Random pinning in a harmonic strained honeycomb lattice: the zero-point energy

Atoms of mass 1 on the infinite strained honeycomb lattice (zigzag chains, joined by vertical bonds) have one displacement x each. A site has 2 zigzag bonds and 1 vertical bond. A bond costs ½K(x_i − x_j)², with K = 1 (zigzag) and 3 (vertical), and each site has a tether 2x². Independently, with probability 1/4, each tether is removed.
Bound the quantum ground-state energy per atom, e, with ħ = 1.

Bounds and ranges, including those in percent, are rounded outwards (lower ends down, upper ends up). Gaps and other percentages come from the printed bounds.

Let ξ = 1 or 0 be the factor on a tether's stiffness, so that ξ_k = ⟨ξᵏ⟩ = 3/4 for every k ≥ 1. With D the force-constant matrix in mass-weighted coordinates, e = ½ tr √D per atom. This is 1.472933 to 1.472934 if every ξ = 1, and 1.035496 to 1.035546 if every ξ = 0. It is jointly concave in the ξ's and, as a trace norm, jointly convex in their square roots. By Jensen's inequality, the uniform crystal with ξ = 3/4 gives e ≤ 1.3814, and that with ξ = 9/16 = ⟨√ξ⟩² gives e ≥ 1.3073. Raising one ξ lowers D^(−1/2), and with it the slope of e in any other, so e is also concave in the probability. Two pure domains thus give e ≥ 3/4 × 1.472933 + 1/4 × 1.035496 ≥ 1.3635.

At most μ₀ = 1 mode per atom can have ω > 0. The moments μ_k = tr Dᵏ per atom are sums over closed walks on the atoms. Staying has the weight (5 + 4ξ)/m, and stepping along a bond −K/m. Using one tether j times brings a factor ξ_j:
μ₁ = 5 + 4ξ₁ = 8
μ₂ = 36 + 40ξ₁ + 16ξ₂ = 78
μ₃ = 290 + 432ξ₁ + 240ξ₂ + 64ξ₃ = 842
μ₄ = 2434 + 4640ξ₁ + 3104ξ₂ + 352ξ₁² + 1280ξ₃ + 256ξ₄ = 9592

Now 2e sums ω over the modes, and μ_k sums ω²ᵏ. By Hölder's inequality, e ≤ ½√(μ₀μ₁) ≤ 1.4143 and e ≥ ½√(μ₁³/μ₂) ≥ 1.2810. Polynomials that are nonnegative for ω ≥ 0 and have no odd power beyond ω, summed over the modes, do better:
(ω − 2)²(ω − 3)²(ω² + 10ω + 31) = ω⁶ − 32ω⁴ + 583ω² − 1500ω + 1116 ≥ 0, so 3000e ≤ 1116μ₀ + 583μ₁ − 32μ₂ + μ₃, or e ≤ 1.3754.
ω(ω − 3)⁴(ω³ + 12ω² + 52.2ω + 86.4) = ω⁸ − 37.8ω⁶ + 567ω⁴ − 5103ω² + 6998.4ω ≥ 0, so 13996.8e ≥ 5103μ₁ − 567μ₂ + 37.8μ₃ − μ₄, or e ≥ 1.3455.

Such polynomials with n double roots need the moments up to μ_2n, and the best roots are Gauss nodes. The moments are exact, from an expansion in the fluctuations of ξ with the listed number of terms.
n | μ_2n/μ_(2n−1) | terms | e ≥ | e ≤ | gap/upper bound | seconds from n − 1 to n
2 | 11.4 | 17 | 1.3548 | 1.3713 | 1.2% | 0.003
3 | 12.0 | 50 | 1.3646 | 1.3686 | 0.29% | 0.003
4 | 12.3 | 137 | 1.36725 | 1.36813 | 0.064% | 0.003
5 | 12.5 | 365 | 1.367751 | 1.368048 | 0.022% | 0.005
6 | 12.6 | 950 | 1.367946 | 1.368028 | 0.0060% | 0.008
8 | 12.8 | 6170 | 1.368015 | 1.368023 | 0.00058% | 0.04
In all, 1.368015 ≤ e ≤ 1.368023.

The random mixture lies 0.324% to 0.327% above two pure domains. At other probabilities, with n = 14:
probability | μ₁ | μ₂ | e ≥ | e ≤ | excess over domains
0.1 | 8.6 | 86.4 | 1.431230 | 1.431231 | 0.142% to 0.143%
0.5 | 7 | 64 | 1.260720 | 1.260721 | 0.516% to 0.519%
0.75 | 6 | 50 | 1.150431 | 1.150440 | 0.483% to 0.488%
0.9 | 5.4 | 41.6 | 1.082256 | 1.082319 | 0.27% to 0.29%